He₂³⁺ at a bond length of 10, lowest πu state: a short moment bootstrap, with its complete proof

An electron moves around two fixed nuclei on the z axis: A, of charge 2, at z = −5, and B, of charge 2, at z = 5. Its distances are a from A and b from B. E is the lowest level with angular momentum 1 about the z axis. In atomic units, without the constant Coulomb energy between A and B,
  H = −∇²/2 + V, with V = −2/a − 2/b.
A large variational calculation gives a computed E, which guides the searches but is not used in the proofs. The task is to bound E from both sides without a basis set, by a proof that can be checked by hand.

Use the prolate spheroidal coordinates λ = (a + b)/10 and μ = (a − b)/10, and let p = λ² − μ², so that λ ≥ 1, −1 ≤ μ ≤ 1 and V = −4λ/(5p). The lowest state is unique and has no nodes beyond those that its symmetry forces, so it is χ times a function of λ and μ that is even in μ, where χ = x + iy. As ∇²χ = 0, ∇²(χf) = χΔf, where Δf = ∇²f + 2∇χ·∇f/χ. Then
  |∇λ|² = (λ² − 1)/(25p), |∇μ|² = (1 − μ²)/(25p), ∇λ·∇μ = 0, Δλ = 4λ/(25p), Δμ = −4μ/(25p).

Let ψ be the lowest state, ⟨X⟩ the mean of X with weight |ψ|², and g = ∇ ln(ψ/χ). For any function f, ⟨f(H − E)⟩ = 0, which after integrating by parts reads
  ⟨f|g|²/2 + f(V − E) − Δf/4⟩ = 0.
For any vector field Y, integrating by parts gives
  ⟨Y·g + div Y/2⟩ = 0,
where div includes the weight |χ|², so that div(h∇v) = ∇h·∇v + hΔv. Here Y and ∇f must stay bounded near the charges, have no jumps, and grow at most like a power, so that no boundary term is left. The bootstrap keeps a few of these identities, forgets that they come from a wave function, and allows any probability distribution of the configuration and of g that satisfies them. The bound is the lowest energy of any allowed distribution. An identity that this distribution already satisfies can't improve it alone. One that it violates may not either, if other distributions tie with it. To prove a bound, add the identities with multipliers, so that f and Y become sums. Completing the square in g gives
  ⟨f(V − E) − Δf/4 + div Y/2 − |Y|²/(2f)⟩ ≤ 0, provided that f ≥ 0.
So if the function in these brackets is nowhere negative with E₀ in place of E, then (E − E₀)⟨f⟩ ≥ 0, and E ≥ E₀. “Proved” means that this was verified rigorously for all configurations by Bernstein subdivision. Proved bounds are rounded outwards, the window comes from the printed bounds, and its percentage is rounded up. Limits are for ε → 0⁺, and a vanishing probability can still add to a mean that is large there. The distributions are rounded, so they meet even the kept identities only to within about 3% of their terms.

Each round scans a list of 9 simple identities for single additions, taking each f with its matching Y. It also looks for groups, by adding all the identities up to some degree and, if they gain, dropping the least useful in turn. It sets aside additions that gain too little, are numerically doubtful, or would make more than 6 identities in all. Of the rest it keeps the one with the largest estimate of ln(old gap/new gap)/(n + 1), even if another has a better bound. Here n is the number of identities added, and the gap is to the computed E. Any other additions shown are picked afterwards, and only if their bounds are worse and don't nearly tie. The tests on the distributions also come afterwards, and play no part in the choice.

Start with (1) and (2):
  (1) f = 1: ⟨|g|²⟩/2 − 4⟨λ/p⟩/5 − E = 0.
  (2) Y = ∇λ: ⟨∇λ·g⟩ + 2⟨λ/p⟩/25 = 0.
With f = 1 and Y = 10∇λ, E ≥ −2 is proved.
The allowed distribution with the lowest energy is about this one (computed), which no wave function has:
  probability 1 at λ = 1.5, μ = 1 (on the axis, 2.5 from B), with g = −10∇λ
  probability 7.6ε at λ = 1 + ε, μ = 1 (at B), with g = −10∇λ

Round 1. Some of the candidate identities, tested on this distribution with E = −2:
  (3) f = λ²: ⟨λ²|g|²⟩/2 + ⟨1/p⟩/50 − ⟨λ²/p⟩/10 − 4⟨λ³/p⟩/5 − E⟨λ²⟩ = 0.
    Here the left side is 4.50 + 0.09 − 0.56 − 5.20 + 4.50 ≈ 3.33.
  (4) Y = λ²∇λ: ⟨λ²∇λ·g⟩ + 3⟨λ³/p⟩/25 − ⟨λ/p⟩/25 = 0.
    Here the left side is −0.900 + 0.780 − 0.200 ≈ −0.320.
  (5) f = λ: ⟨λ|g|²⟩/2 − ⟨λ/p⟩/25 − 4⟨λ²/p⟩/5 − E⟨λ⟩ = 0.
    Here the left side is 3.00 − 0.20 − 4.48 + 3.00 ≈ 1.32.
  (6) Y = λ∇λ: ⟨λ∇λ·g⟩ + ⟨λ²/p⟩/10 − ⟨1/p⟩/50 = 0.
    Here the left side is −0.600 + 0.560 − 0.092 ≈ −0.132.
  (7) Y = μ∇μ: ⟨μ∇μ·g⟩ + ⟨1/p⟩/50 − ⟨μ²/p⟩/10 = 0.
    Here the left side is 0 + 0.092 − 0.460 ≈ −0.368.
Adding identities to those kept so far would give (computed):
  (3) and (4): no gain (meaning under about 1% of what is left to gain)
  (5) and (6): no gain
  (7): E ≥ −0.74
Keep (7). With f = 1 and Y = 5.4∇λ − 5.4μ∇μ, E ≥ −0.746 is proved.
The allowed distribution with the lowest energy is about this one (computed), which no wave function has:
  probability 1 at λ = 1.2, μ = 0.82 (1.9 from B), with g = −5.4∇λ + 4.43∇μ

Round 2. Some of the candidate identities, tested on this distribution with E = −0.746:
  (5) as above.
    Here the left side is 0.60 − 0.06 − 1.50 + 0.90 ≈ −0.06.
  (6) as above.
    Here the left side is −0.149 + 0.188 − 0.026 ≈ 0.013.
  (8) f = μ²: ⟨μ²|g|²⟩/2 − ⟨1/p⟩/50 + ⟨μ²/p⟩/10 − 4⟨λμ²/p⟩/5 − E⟨μ²⟩ = 0.
    Here the left side is 0.337 − 0.026 + 0.088 − 0.841 + 0.502 ≈ 0.060.
  (9) Y = μ²∇λ: ⟨μ²∇λ·g⟩ + 2⟨λμ²/p⟩/25 = 0.
    Here the left side is −0.0833 + 0.0841 ≈ 0.0008.
  (3) as above.
    Here the left side is 0.72 + 0.03 − 0.19 − 1.80 + 1.07 ≈ −0.17.
  (4) as above.
    Here the left side is −0.178 + 0.270 − 0.063 ≈ 0.029.
Adding identities to those kept so far would give (computed):
  (5) and (6): E ≥ −0.743
  (8) and (9): E ≥ −0.713
  (3) and (4): E ≥ −0.744
Keep (8) and (9). Leaving one of them out would give, for example (computed):
  (8) alone: E ≥ −0.737
  (9) alone: no gain
With none left out, the optimum is near f = 1 + 0.879μ² and Y = (5.27 + 4.65μ²)∇λ − 8.15μ∇μ.
One more round was tried, but did not end in a better proved bound. The best bound proved along the way, by Bernstein subdivision, is E ≥ −0.7137, with f = 1 + 0.9μ² and Y = (5.36 + 4.6μ²)∇λ − 8.24μ∇μ.

For a short proof, settle for E₀ = −0.715. Try larger and larger scales for the multipliers, rounding them to whole numbers one at a time and optimizing the rest again. The shortest proof found has f = 17 + 15μ² and Y = (90 + 79μ²)∇λ − 139μ∇μ. Then
  Δf = 6(1 − 5μ²)/(5p)
  div Y = −(139 − 360λ − 695μ² − 316λμ²)/(25p)
  |Y|² = (90 + 79μ²)²(λ² − 1)/(25p) + 19321μ²(1 − μ²)/(25p)
  U = f(V − E₀) − Δf/4 + div Y/2 = 0.04(77(5μ² − 1) − 2λ(80 + 71μ²) + 17.875p(17 + 15μ²))/p
No term of f is negative, so it remains to show that 2fU ≥ |Y|². Multiply by D = 100(λ² − μ²), which is positive:
  2DU = −616 − 1280λ + 2431λ² + 649μ² − 1136λμ² + 2145λ²μ² − 2145μ⁴
  D|Y|² = −32400 + 32400λ² + 20404μ² + 56880λ²μ² − 102248μ⁴ + 24964λ²μ⁴
  N = D(2fU − |Y|²) = 21928 − 21760λ + 8927λ² − 18611μ² − 38512λμ² + 16050λ²μ² + 75518μ⁴ − 17040λμ⁴ + 7211λ²μ⁴ − 32175μ⁶
N/(Df²) is lowest near λ = 1.2, μ = 0.72, so try simple squares, including some that are small there, along with factors that can't be negative in any configuration, and choose among them by linear programming:
  N = 5(40 + 128μ² + 57μ⁴)(6 − 5λ)² + 40(1 − 2μ²)²(1 − μ²)(205 + 2μ²) + 1227(5 − 4λ)²/5 + 17(1 − 4μ⁴)² + 2μ²(24 + 43μ²)(λ² − 1) + (1 − μ²)²(376 + 56λ + 69μ² + 42μ⁴) + 3λ²/5 + 2λ²μ² + 4λμ⁴ + 6μ⁸
In the final forms, every term is a product of squares and of factors that are nonnegative in the allowed ranges, so N ≥ 0 everywhere, and E ≥ −0.715.

For an upper bound, try ψ = χP exp(−S), with S = αλ and P a polynomial. With the parameters optimized (computed), a constant polynomial gives −0.5672. Add up to three more terms, one at a time, for as long as each closes at least 5% of the gap to the computed E and leaves the working short.
For the first of them, seven candidates are tried. The best, and a few of those that do clearly worse, would give:
  λ: −0.5672
  μ⁴: −0.6976
  λ²μ²: −0.6682
Keep μ⁴.
The other six are tried for the next term, and are listed in the same way:
  μ²: −0.6983
  λ: −0.6976
  λ³: −0.6976
Keep μ².
The other five are tried for the next term. The best, λ²μ², would give −0.6983, which gains too little, so it is not kept.

Take S = 16λ/3 and P = 1 + 24μ⁴ + 2μ². By the variational principle E ≤ ⟨WP² + |∇P|²/2⟩/⟨P²⟩, where ⟨X⟩ is now the mean of X with weight |χ|² exp(−2S). Here
  W = V + ΔS/2 − |∇S|²/2 = 4(32 − 21λ − 32λ²)/(225p)
  P² = 1 + 4μ² + 52μ⁴ + 96μ⁶ + 576μ⁸
  |∇P|²/2 = 8(μ² + 47μ⁴ + 528μ⁶ − 576μ⁸)/(25p)
The volume element times |χ|² is proportional to (1 − μ²)(λ² − 1)(λ² − μ²), with μ from 0 to 1 and λ from 1 to ∞. Every integrand is then a polynomial times exp(−kλ), and the integrals Aₙ of λⁿ exp(−kλ) obey Aₙ = A₀ + nAₙ₋₁/k.
With the exact means, ⟨P²⟩ ≈ 18.386 and ⟨WP² + |∇P|²/2⟩ ≈ −12.836, which proves E ≤ −0.6981.

Together, −0.715 ≤ E ≤ −0.6981, a window of 0.0169. The continuum for this symmetry starts at 0, so the state is bound, and the window is at most 2.5% of its binding energy.